A waveguide of width 4 with three bulges

x | 0 | 2 | 3 | 7 | 9 | 11 | 15 | 19 | 25 | 31 | 33 | 39 | 40
ceiling | 4 | 3 | 5 | 2 | 6 | 4 | 3 | 5 | 3 | −1 | 2 | 0 | −2
floor | 0 | 1 | 0 | −2 | −1 | −2 | −3 | −3 | −2 | −3 | −2 | −4 | −6

Two hard walls run straight between these heights, and level beyond them. Bound the eigenvalues λₙ of −∇² below the continuum.

Bounds are rounded outwards (lower ones down, upper ones up), and all levels with the potential V are rounded down. Gaps and percentages come from the printed numbers.

The continuum's edge is π²/16 = 0.6168503. A cross-section of width w costs at least V = π²/w², so the lowest level of −f″ + Vf is a lower bound. Trial states f(x) times the local transverse ground state instead see W = V + (π²(a² + ab + b²)/3 + (a − b)²/4)/w², where a and b are the floor's and ceiling's slopes. So every level of −f″ + Wf is an upper bound (Born–Huang).

x | w | a, b | Ww²
0 to 2 | 4 to 2 | 1/2, −1/2 | 13π²/12 + 1/4 = 10.94
2 to 3 | 2 to 5 | −1, 2 | 2π² + 9/4 = 21.99
3 to 7 | 5 to 4 | −1/2, −3/4 | 67π²/48 + 1/64 = 13.79
7 to 9 | 4 to 7 | 1/2, 2 | 11π²/4 + 9/16 = 27.70
9 to 11 | 7 to 6 | −1/2, −1 | 19π²/12 + 1/16 = 15.69
11 to 15 | 6 | −1/4, −1/4 | 17π²/16 = 10.49
15 to 19 | 6 to 8 | 0, 1/2 | 13π²/12 + 1/16 = 10.75
19 to 25 | 8 to 5 | 1/6, −1/3 | 37π²/36 + 1/16 = 10.21
25 to 31 | 5 to 2 | −1/6, −2/3 | 43π²/36 + 1/16 = 11.85
31 to 33 | 2 to 4 | 1/2, 3/2 | 25π²/12 + 1/4 = 20.81
33 to 39 | 4 | −1/3, −1/3 | 10π²/9 = 10.97
39 to 40 | 4 | −2, −2 | 5π² = 49.35

At the energy edge − κ², the solution that decays on the left starts with f′/f = κ. By Sturm, a level lies lower exactly if f has a node or ends with f′/f < −κ. In unit steps, integrate with each step's least V at κ = 0.63, and with its largest W at κ = 0.58. The integration carries unrounded values.

to x | w there | least V | f′/f | largest W | f′/f
1 | 3 | 0.617 | 0.630 | 1.216 | 0.900
2 | 2 | 1.097 | 0.882 | 2.736 | 1.530
3 | 5 | 0.395 | 0.571 | 5.497 | 2.275
4 | 19/4 | 0.395 | 0.478 | 0.611 | 0.843
5 | 9/2 | 0.437 | 0.471 | 0.681 | 0.686
6 | 17/4 | 0.487 | 0.500 | 0.764 | 0.693
7 | 4 | 0.546 | 0.548 | 0.862 | 0.747
8 | 11/2 | 0.326 | 0.425 | 1.731 | 1.155
9 | 7 | 0.201 | 0.285 | 0.916 | 0.859
10 | 13/2 | 0.201 | 0.207 | 0.371 | 0.516
11 | 6 | 0.234 | 0.183 | 0.436 | 0.445
12 | 6 | 0.274 | 0.200 | 0.291 | 0.316
13 | 6 | 0.274 | 0.212 | 0.291 | 0.249
14 | 6 | 0.274 | 0.219 | 0.291 | 0.208
15 | 6 | 0.274 | 0.224 | 0.291 | 0.181
16 | 13/2 | 0.234 | 0.194 | 0.299 | 0.169
17 | 7 | 0.201 | 0.147 | 0.255 | 0.122
18 | 15/2 | 0.175 | 0.089 | 0.219 | 0.053
19 | 8 | 0.154 | 0.020 | 0.191 | −0.037
20 | 15/2 | 0.154 | −0.047 | 0.181 | −0.145
21 | 7 | 0.175 | −0.096 | 0.208 | −0.257
22 | 13/2 | 0.201 | −0.127 | 0.242 | −0.400
23 | 6 | 0.234 | −0.130 | 0.284 | −0.662
24 | 11/2 | 0.274 | −0.088 | 0.337 | −1.733
25 | 5 | 0.326 | 0.016 | 0.408 | node
26 | 9/2 | 0.395 | 0.178 | 0.585 | –
27 | 4 | 0.487 | 0.364 | 0.741 | –
28 | 7/2 | 0.617 | 0.541 | 0.967 | –
29 | 3 | 0.806 | 0.711 | 1.317 | –
30 | 5/2 | 1.097 | 0.898 | 1.896 | –
31 | 2 | 1.579 | 1.137 | 2.963 | –
32 | 3 | 1.097 | 0.965 | 5.203 | –
33 | 4 | 0.617 | 0.710 | 2.312 | –
34 | 4 | 0.617 | 0.652 | 0.685 | –
35 | 4 | 0.617 | 0.636 | 0.685 | –
36 | 4 | 0.617 | 0.632 | 0.685 | –
37 | 4 | 0.617 | 0.630 | 0.685 | –
38 | 4 | 0.617 | 0.630 | 0.685 | –
39 | 4 | 0.617 | 0.630 | 0.685 | –
40 | 4 | 0.617 | 0.630 | 3.084 | –

The first ends above −0.63 with no node, so no level is below 0.2199. The second has a node, so λ₁ ≤ 0.2805. These and finer steps give these levels, where with V only the first is a bound:

step | levels with V | with W
1 | 0.2298, 0.3160, 0.4123, 0.5311, 0.61498 | 0.2731, 0.4018, 0.5459
1/4 | 0.2389, 0.3298, 0.4327, 0.5594 | 0.2612, 0.3908, 0.5249
1/32 | 0.2417, 0.3340, 0.4392, 0.5678 | 0.2580, 0.3876, 0.5191

Cutting off a lead 1.5 widths down with a Robin wall of coefficient κ leaves a tail that costs at least its threshold minus κ². So λₙ is at least the smaller of that and the cut region's n-th level, which finite elements bound by Lehmann–Goerisch. The same functions, with tails that decay at the rate κ, give upper bounds. Binding is the edge minus the upper bound.

n | κ | lower | upper | binding/edge | gap/binding
1 | 0.6035 | 0.252444 | 0.252445 | 59.1% | 0.00027%
2 | 0.4982 | 0.368512 | 0.368514 | 40.3% | 0.00081%
3 | 0.3637 | 0.484482 | 0.484486 | 21.5% | 0.0030%

Neumann cuts at x = 0 and 40 leave level 4 at or above 0.6277, so exactly three levels lie below the edge. Of the binding energies of the first three, in steps of 1/32, V gives 103%, 114% and 134%, and W gives 98%, 92% and 74%. The stepped V also has one spurious level.